Nine strictly correlated electrons in a dome-shaped dot

In the continuous plane, nine electrons have a density ρ ∝ √(1 − r²/4) for r < 2. Pairs at distance d repel with w = exp(−d/2)/d. V is the least mean repulsion of any plan, a joint distribution of the 9 positions with density ρ.

Bounds on V are rounded outwards (lower ones down, upper ones up), and percentages come from the printed numbers unless stated otherwise.

A first bound uses only ∫r²ρ = 9·1.6 = 14.4. As Σ_{i<j} d² = 9Σ|r_i|² − |Σr_i|², the mean d² of the 36 pairs is at most (1/4)·14.4 = 3.6, and since w is falling and convex in d², V is at least 36 times w at that d²: V ≥ 7.3.

Upper bounds. The mean number N(r) within r is 1, 2, … at r = 0.550, 0.786, 0.973, 1.14, 1.29, 1.44, 1.59, 1.75. Cut ρ into 1800 thin annuli of equal weight, deal them into 200 equally likely configurations, optimize each one's angles and rotate it at random. Placing electrons at N(r) = t, 1 + t, 2 + t, … for 0 < t < 1 gives V ≤ 11.1219, the zigzag t, 2 − t, 2 + t, 4 − t, 4 + t, … gives 11.0551, and annealing the deal gives 11.0329 (9 s).

Lower bounds. Suppose w ≥ g = u(r) + u(r′) + Σ_{l≤L} K_l(r, r′) cos lθ at all radii and mutual angles θ, where each kernel K_l is positive semidefinite. Summed over all pairs and self-pairs, its term is a sum of squared multipole moments, which average at least those of ρ (zero for l > 0). So V ≥ 8∫ρu + ½∬ρρK₀ − ½Σ∫ρK_l(r, r). A semidefinite program finds g in 18 radial splines, and interval arithmetic checks it everywhere, lowering it slightly where needed. Gaps to the best plan are relative to its repulsion:
L | unknowns | V ≥ | gap | time | g at r = r′ = 1.2
0 | 171 | 5.8674 | 47% | 4 s | 0.126
1 | 342 | 9.0820 | 18% | 5 s | 0.249 + 0.182 cos θ
2 | 513 | 10.3739 | 6.0% | 5 s | 0.335 + 0.310 cos θ + 0.100 cos 2θ
3 | 684 | 10.8506 | 1.7% | 6 s | 0.393 + 0.396 cos θ + 0.165 cos 2θ + 0.051 cos 3θ
4 | 855 | 10.9879 | 0.41% | 7 s | 0.428 + 0.451 cos θ + 0.209 cos 2θ + 0.083 cos 3θ + 0.022 cos 4θ
6 | 1197 | 11.0111 | 0.20% | 8 s | 0.444 + 0.476 cos θ + 0.229 cos 2θ + 0.099 cos 3θ + 0.034 cos 4θ + 0.007 cos 5θ
8 | 1539 | 11.0116 | 0.19% | 9 s | 0.444 + 0.475 cos θ + 0.228 cos 2θ + 0.098 cos 3θ + 0.033 cos 4θ + 0.007 cos 5θ
Terms of g under 0.0005 in size are left out.

So 11.0116 ≤ V ≤ 11.0329. What follows is uncertified. In the best plan, multipole fluctuations account for 10% of the unrounded gap (l = 0), 6% (l = 1), 9% (l = 2), 4% (l = 3), 4% (l = 4), 2% (l = 5) and 2% (l = 6). The rest is any other l, w − g on the plan's pairs, and discretization.

The bound's derivative approximates the Kantorovich potential v = δV/δρ; a trap −v would balance the repulsion. The last three columns are averages over the best plan, for an electron at r and for the count within r:
r | N(r) | ρ | v − v(1.9) | outward force | distance to nearest neighbour | count's variance
0.24 | 0.19 | 1.1 | 2.59 | 0.42 | 1.0 | 0.16
0.42 | 0.59 | 1.1 | 2.48 | 0.72 | 0.99 | 0.24
0.67 | 1.47 | 1.0 | 2.24 | 1.2 | 1.0 | 0.39
0.85 | 2.32 | 0.97 | 1.98 | 1.6 | 1.0 | 0.46
1 | 3.15 | 0.93 | 1.71 | 1.9 | 1.0 | 0.36
1.1 | 3.76 | 0.90 | 1.52 | 2.1 | 0.99 | 0.48
1.3 | 5.05 | 0.82 | 1.10 | 2.1 | 1.0 | 0.25
1.4 | 5.72 | 0.77 | 0.899 | 2.0 | 1.1 | 0.55
1.5 | 6.40 | 0.71 | 0.699 | 1.9 | 1.1 | 0.29
1.7 | 7.68 | 0.57 | 0.328 | 1.8 | 1.1 | 0.43
1.8 | 8.25 | 0.47 | 0.160 | 1.6 | 1.2 | 0.33
1.9 | 8.73 | 0.34 | 0 | 1.5 | 1.2 | 0.20

How closely the rounded series for g follow w at r = r′ = 1.2 (rounded and not yet lowered, they can slightly exceed it):
θ | w | L = 1 | L = 2 | L = 4 | L = 8
15° | 2.729 | 0.425 | 0.721 | 1.114 | 1.188
30° | 1.180 | 0.407 | 0.653 | 0.912 | 0.947
45° | 0.688 | 0.378 | 0.554 | 0.666 | 0.673
60° | 0.457 | 0.340 | 0.440 | 0.455 | 0.457
75° | 0.330 | 0.296 | 0.329 | 0.316 | 0.323
90° | 0.252 | 0.249 | 0.235 | 0.241 | 0.249
105° | 0.203 | 0.202 | 0.168 | 0.200 | 0.203
120° | 0.170 | 0.158 | 0.130 | 0.170 | 0.171
150° | 0.135 | 0.091 | 0.117 | 0.131 | 0.136
180° | 0.125 | 0.067 | 0.125 | 0.125 | 0.125

Each program's dual is a relaxed pair distribution. In any plan 9 + 2⟨Σ_{i<j} cos lθ⟩ is a mean square, but these distributions need to keep it nonnegative only for l ≤ L:
l | L = 1 | L = 2 | L = 4 | L = 8 | plan
1 | 0.4 | 0.2 | 0.03 | 0.03 | 0.04
2 | −57 | 1.7 | 1.2 | 1.0 | 1.0
3 | 33 | −46 | 2.5 | 3 | 3
4 | 61 | 38 | 0.9 | 0.8 | 0.7
5 | −25 | 13 | −18 | 0.9 | 0.7
6 | −27 | 46 | 47 | 15 | 26

Some of the plan's configurations, as radii and angles from the outermost, with their repulsion before rounding:
1.8 at 0°, 1.7 at 77°, 1.6 at 161°, 1.4 at 263°, 1.1 at 210°, 1.1 at 316°, 0.87 at 119°, 0.85 at 34°, 0.17 at 251°: repulsion 11.1
1.8 at 0°, 1.8 at 74°, 1.4 at 162°, 1.4 at 270°, 1.3 at 216°, 0.94 at 320°, 0.91 at 113°, 0.81 at 36°, 0.30 at 219°: repulsion 11.0
1.9 at 0°, 1.7 at 145°, 1.5 at 73°, 1.5 at 252°, 1.2 at 311°, 1.1 at 195°, 0.79 at 24°, 0.71 at 117°, 0.39 at 257°: repulsion 11.0
1.9 at 0°, 1.7 at 138°, 1.5 at 247°, 1.4 at 69°, 1.2 at 308°, 1.1 at 190°, 0.76 at 17°, 0.65 at 115°, 0.46 at 254°: repulsion 10.9
1.6 at 0°, 1.6 at 150°, 1.5 at 302°, 1.5 at 206°, 1.2 at 100°, 1.1 at 48°, 1.0 at 254°, 0.52 at 335°, 0.48 at 166°: repulsion 11.3